Casimir bounds for Ni₅Mn₃ as an 8-site fragment of the square lattice

Sites 1, 2, 3, 4, 7 are Ni²⁺ (s = 1); sites 5, 6, 8 are Mn²⁺ (s = 5/2). H = Σ J Sᵢ·Sⱼ over 9 bonds (model values, cm⁻¹):
J = 6 on 5–6, 6–8
J = 4 on 1–3, 2–3, 3–4, 3–5, 4–6, 5–7, 7–8
Bound E₀, the lowest of its 52,488 energies, by splitting H into solvable pieces.

Bounds are rounded outwards (lower ones down, upper ones up). Gaps, the slack and its shares come from the printed numbers.

If H is a sum of pieces, E₀ is at least the sum of their lowest eigenvalues. S(A) sums the spins on the sites A, so S(A)² = Σ s(s+1) + 2Σ Sᵢ·Sⱼ. Two such spins of sizes a and b, coupled to c (written a ⊗ b → c), have S(A)·S(B) = [c(c+1) − a(a+1) − b(b+1)]/2. Images are under (1 2).

Minimizing each bond, E₀ ≥ −3×4×1×(1 + 1) − 4×4×1×(5/2 + 1) − 2×6×(5/2)×(5/2 + 1) = −185. That would need S₆·S(4,5,8) = −3.5 − 2×8.75 = −21, below its minimum −17.5.

A star is a site with some of its neighbours. A linear program shares the couplings among stars:
  4 S₃·S(1,2,4,5) ≥ −4×1×(11/2 + 1) = −26
  4 S₆·S(4,5,8) ≥ −4×(5/2)×(6 + 1) = −70
  2 S₆·S(5,8) ≥ −2×(5/2)×(5 + 1) = −30
  4 S₇·S(5,8) ≥ −4×1×(5 + 1) = −24
Pairs in several pieces get their full J: 4 + 2 = 6 on 5–6, 6–8. So E₀ ≥ −26 − 70 − 30 − 24 = −150. Bicliques such as S(3,6)·S(4,5) gain nothing.

Any state's mean energy bounds E₀ from above. A collinear state with 3, 6, 7 down satisfies every bond and gives −2×37.5 − 4×10 − 3×4 = −127. In a coupled state Sᵢ acts as gᵢS(A) (projection theorem), with g = 1 at first. Joining A to B adds the energy K times the product S(A)·S(B), where K = Σ J gᵢgⱼ over the bonds between them:
  Align S(1,2) to 2: g = 1/2.
  Align S(4,5,8) to 6: g = 1/6 for s = 1 and 5/12 for s = 5/2.
  Align S(6,7) to 7/2: g = 2/7 for s = 1 and 5/7 for s = 5/2.
  S(4,5,8) with S(6,7), 6 ⊗ 7/2 → 5/2: product (8.75 − 42 − 15.75)/2 = −24.5, K = 4×(1/6)×(5/7) + 2×6×(5/12)×(5/7) + 2×4×(2/7)×(5/12) = 5, energy −122.5; g scales by (42 − 24.5)/8.75 = 2 and −1.
  S(1,2) with S(4…8), 2 ⊗ 5/2 → 9/2: product (24.75 − 6 − 8.75)/2 = 5, K = 0, energy 0; g scales by (6 + 5)/24.75 = 4/9 and 5/9.
  S(1,2,4…8) with S₃, 9/2 ⊗ 1 → 7/2: product (15.75 − 24.75 − 2)/2 = −5.5, K = 2×4×(2/9) + 4×(5/27) + 4×(25/54) = 118/27, energy −649/27.
So E₀ ≤ −122.5 − 649/27 = −7913/54, with S = 7/2.

method | certified E₀ | relative gap to −147.86
9 bonds | ≥ −185.00 | 25%
+ 22 stars | ≥ −150.00 | 1.4%
+ 2 bicliques | ≥ −150.00 | 1.4%
+ mixtures of S(A)², S(B)², S(A)·S(B) (0.3 s) | ≥ −150.00 | 1.4%
SDP, ⟨O†O⟩ ≥ 0 for O linear in the spins (22 moments, <0.1 s) | ≥ −195.94 | 33%
SDP, O quadratic (296 moments, 0.1 s) | ≥ −147.98 | 0.081%
collinear | ≤ −127.00 | 14%
coupled | ≤ −146.53 | 0.90%
diagonalization (blocks ≤ 978, 1 s) | −147.87 to −147.86 | 0

Uncertified ⟨Sᵢ·Sⱼ⟩, averaged over images, in the ground state (coupled state in brackets): −1.19 (−1.22) on 1–3, −1.18 (−1.02) on 3–4, −2.74 (−2.55) on 3–5, −2.72 (−2.92) on 4–6, −7.26 (−7.29) on 5–6, −2.93 (−2.92) on 5–7, −7.40 (−7.29) on 6–8, −3.01 (−2.92) on 7–8. The last split's slack, −147.86 + 150 = 2.14, divides among its pieces by how far their means in that state (from unrounded correlations) exceed their minima:
piece | mean | minimum | share with images
4 S₃·S(1,2,4,5) | −25.21 | −26 | 37%
2 S₆·S(5,8) | −29.336 | −30 | 31%
4 S₆·S(4,5,8) | −69.56 | −70 | 21%
4 S₇·S(5,8) | −23.76 | −24 | 11%

Diagonalization finds S = 7/2 for the ground state. It puts other total spins, led by 5/2, above −143.96, so at least 3.9 cm⁻¹ higher.